Particular solutions in a notched hexagon

The vertices are A(0, 0), B(3, 0), C(5, 2), D(3, 2), E(5, 3) and F(2, 4), anticlockwise. Enclose the lowest eigenvalues of the continuum −∇² with hard walls.

Bounds are rounded outwards (lower ones down, upper ones up), and the relative error ε is rounded up.

In polar coordinates about a corner, with θ = 0 on the next side and continuous across the polygon, write [ν] = J_ν(1.54r) sin νθ. If ν is a multiple of 180°/angle, this vanishes on both adjacent sides. The sum u of the terms below solves −∇²u = 1.54²u exactly, and is fitted to be small on the walls. Every fit starts from an accurate finite-element estimate of the level.

corner | angle | terms | r, θ at (2, 1.4) | value there
A | 63.43° | 0.12[2.838] | 2.441, 35.0° | 0.0514
B | 135° | 0.62[4/3] − 0.13[8/3] + 0.36[4] | 1.720, 80.5° | 0.3084
C | 45° | −2.53[4] | 3.059, 11.3° | −0.6653
D | 333.43° | 1.28[0.540] − 0.59[1.080] − 0.72[1.620] + 1.17[2.159] + 0.49[2.699] − 0.91[3.239] + 0.46[3.779] − 0.12[4.319] | 1.166, 184.4° | 1.4001
E | 45° | −0.13[4] | 3.400, 46.5° | 0.0054
F | 98.13° | −0.47[1.834] + 0.04[3.669] | 2.600, 26.6° | −0.0977

side | u at its midpoint, corner by corner | proved bound on its size along the side
AB | −0.726 + 0.632 + 0.014 + 0.094 = 0.014 | 0.049
BC | −0.004 − 0.092 + 0.014 + 0.076 = −0.006 | 0.035
CD | −0.0220 + 0.1064 + 0.0057 − 0.0861 = 0.0040 | 0.0044
DE | −0.031 + 0.074 + 0.048 − 0.105 = −0.014 | 0.035
EF | −0.028 − 0.091 + 0.104 = −0.015 | 0.032
FA | 0.031 + 0.015 − 0.030 = 0.016 | 0.035

On the disc of radius 1.15 about (2, 1.4), the angular mean of u is 1.002 J₀(1.54r), whose square integrates to 1.002²π×1.15²(J₀² + J₁²), with J₀ = 0.357 and J₁ = 0.581 at the rim. So ‖u‖ ≥ 1.39. Then ε = (wall maximum)√area/‖u‖ ≤ 0.049√11.5/1.39 ≤ 0.12, and Moler–Payne puts a level between 1.54²/(1 ± ε), in [2.11, 2.70]. It is λ₁, since finite elements prove λ₂ ≥ 4.38. Longer sums, with the wavenumber refitted, give:

terms | relative error ε | lower | upper | time
24 | 0.018 | 2.365 | 2.453 | 0.4 s
32 | 0.0028 | 2.402 | 2.416 | 0.5 s
40 | 0.00016 | 2.40858 | 2.40936 | 0.6 s
48 | 6.4×10⁻⁵ | 2.40881 | 2.40913 | 0.6 s

With one corner left out and all 40 terms placed at the others, ε is useless without D (ν = 0.540), 0.032 without B (ν = 4/3), 0.0019 without F (ν = 1.834), 0.00035 without A (ν = 2.838), 0.00035 without E (ν = 4) and 0.00032 without C (ν = 4).

Higher levels are enclosed in the same way, and numbered by finite-element bounds on their neighbours.

level | the one before ≤ | the next ≥ | ε, 48 terms | enclosure
2 | 2.41 | 5.82 | 2.1×10⁻⁵ | 4.43299 to 4.43319
3 | 4.44 | 7.29 | 5.7×10⁻⁵ | 5.91888 to 5.91956
4 | 5.92 | 9.69 | 0.00011 | 7.3973 to 7.3990